A moment bootstrap for the infinite-U Hubbard model on the square lattice with flux π at n = 2/3

Spin-½ electrons move on an infinite two-dimensional lattice with sites A and B in each cell, and the operators c are projected so that no site is doubly occupied. Each cell's bonds, with the far end's cell offset in brackets, are of two types:
  α: A–B, B–A(1,0), with t = 1
  β: A–A(0,1), with t = 1; B–B(0,1), with t = −1
Each site has four bonds.

  H = −Σ_bonds t T_ij,

with T_ij = Σ_σ (c†_iσ c_jσ + h.c.) and n_i = n_i↑ + n_i↓. There are n = 2/3 electrons per site, or 4/3 per cell, and e is the ground-state energy per site. Which families of operators raise the lower bound on e most?

Bounds on e are rounded outwards (lower ones down, upper ones up). Gaps and percentages come from the rounded bounds.

For any operators O_a, the matrix ⟨O_a† O_b⟩ is positive semidefinite. The expectation values (moments) of a ground state averaged over the symmetries of H obey this. So the least energy of all symmetric moments that do, and that have the given density, is a lower bound, which a sum of squares certifies. Symmetries may change signs of c, so within a type a hopping on a bond of opposite t counts with a minus sign. Sites are named by position, so B10 is site B of cell (1,0). The equation of motion
  [c↑(A11), H] = −[c↑(B01) + c↑(A10) + c↑(B11) + c↑(A12)] + 0.5 n(A11) [c↑(B01) + c↑(A10) + c↑(B11) + c↑(A12)] − (S(A11)·σ [c(B01) + c(A10) + c(B11) + c(A12)])↑
suggests which O to try, with S_i the spin at i and σ the Pauli matrices.

Positive density matrices on single bonds, kept throughout, give e ≥ −1.3334. At that optimum the amplitudes g = ⟨c†_i↑ c_j↑⟩ around a site have Σg² = 4 × 0.1667² ≈ 0.111, within Pauli's limit ⟨n↑⟩(1 − ⟨n↑⟩) = 0.333 × 0.667 ≈ 0.222. Operators are taken from windows: those of radius 0 to 3, counted in bonds, around the site A00 hold 1, 5, 13 and 25 sites. Taking as O every c_i and c†_i in the largest window gives −1.2880. That optimum has Σg² = 4 × 0.161² ≈ 0.104. The site is empty, spin up or spin down with probabilities 0.333, 0.3335 and 0.3335, and Cauchy–Schwarz limits Σg² to 0.333 × 0.3335 ≈ 0.111. With windows of radius 0, 1, 2 and 3 this bound is −1.3334, −1.3334, −1.3009 and −1.2880.

Upper bounds come from trial states. Uncorrelated sites, filled at random, have energy 0. A Fermi sea with one fixed spin direction on each site (a net spin of 0.33 per site) gives e ≤ −0.7483. Separate strips holding 7/8 of the bonds, in matrix-product states of bond dimension 120, give e ≤ −0.7606. A gap is the distance from a lower bound to −0.7606, relative to the energy 0.7606 gained over the uncorrelated sites.

Each round now tries every remaining family and keeps the best. One-site operators fill the window of radius 3, and the others that of radius 2, which has 16 bonds. Here a pair i, j is a bond; a triple i, j, k is any three connected sites; l is two bonds from i; ñ_i = n_i − 2/3. Adjoints and all spin components are included. The 5-site ρ is the density matrix of the sites A00 B00 A01 B01 A02. A ground state also has ⟨[H, O]⟩ = 0, which is tried for number-conserving O of low degree whose equation needs no new moments. Trials above a size limit were skipped. Each entry is the rise of the rounded lower bound, in percent of the distance 0.5274 from −1.2880 to the upper bound, and 0 stands for anything under 0.05.
family | new moments at first | round 1 | round 2 | round 3 | round 4
{n_i, S_i, c†_i c_j} | 186 | 50.6 | 0.9 | 0.1 | 0
c_i c_j | 44 | 0 | 4.0 | 0 | 0
ñ_i c_j | 113 | 50.2 | 6.0 | kept | kept
S_i c_j | 168 | 65.1 | kept | kept | kept
S_i S_j | 60 | 0 | 0 | 0 | 0
ñ_i ñ_j c_k | 853 | 22.4 | 3.3 | 0.5 | not tried
c†_i c_l | 182 | 0 | 0 | 0 | 0
ñ_i c_l | 232 | 0 | 0.1 | 0.6 | not tried
S_i c_l | 372 | 0 | 1.3 | 2.0 | kept
5-site ρ | 464 | 47.4 | 3.8 | 1.1 | 0.5
⟨[H, O]⟩ = 0 | 0 | no equations | no equations | 0 | 0
Once S_i c_j is in, the gain from c_i c_j grows from 0% to 4.0%. Once S_i c_j is in, the gain from S_i c_l grows from 0% to 1.3%. Most of what {n_i, S_i, c†_i c_j} offered in round 1 is also supplied by S_i c_j. Most of what ñ_i c_j offered in round 1 is also supplied by S_i c_j.

In the ladder each row adds to those above it. The last columns are some uncertified means at one optimum. Sums and limits use their unrounded values.
added | moments | largest matrix | seconds for this solve alone | lower bound | gap | T_ij on α | T_ij on β | S_i·S_j on α | S_i·S_j on β | Σg² | its Cauchy–Schwarz limit
bonds only | 7 | 2 | <0.1 | −1.3334 | 75% | 0.667 | 0.667 | −0.102 | −0.102 | 0.111 | 0.111
c_i | 26 | 25 | <0.1 | −1.2880 | 69% | 0.644 | 0.644 | −0.089 | −0.089 | 0.104 | 0.111
S_i c_j | 194 | 57 | 0.2 | −0.9446 | 24% | 0.472 | 0.472 | 0.026 | 0.026 | 0.056 | 0.111
ñ_i c_j | 395 | 89 | 0.6 | −0.9128 | 20% | 0.456 | 0.456 | −0.002 | −0.002 | 0.052 | 0.111
S_i c_l | 1131 | 141 | 3 | −0.9022 | 19% | 0.451 | 0.451 | −0.015 | −0.015 | 0.051 | 0.111
5-site ρ | 1475 | 141 | 4 | −0.8994 | 18% | 0.451 | 0.448 | −0.023 | −0.025 | 0.051 | 0.111

From the bound −0.8994 after round 4, leaving out c_i costs 0.1299; S_i c_j costs 0.1122; ñ_i c_j costs 0.0166; S_i c_l costs 0.0078; 5-site ρ costs 0.0028.

The gap 0.1388 of the best bound splits among the terms of H by the difference of their uncertified means (each T as on the first bond of its type):
term | coefficient per site | mean in the bound | in the best trial state | part of the gap
T_ij on α bonds | −1 | 0.451 | 0.329 | 0.122
T_ij on β bonds | −1 | 0.448 | 0.431 | 0.017

Result: −0.8994 ≤ e ≤ −0.7606, a gap of 18%. The best mean-field energy found, −0.7483, is too high by 0.0123 to 0.1511.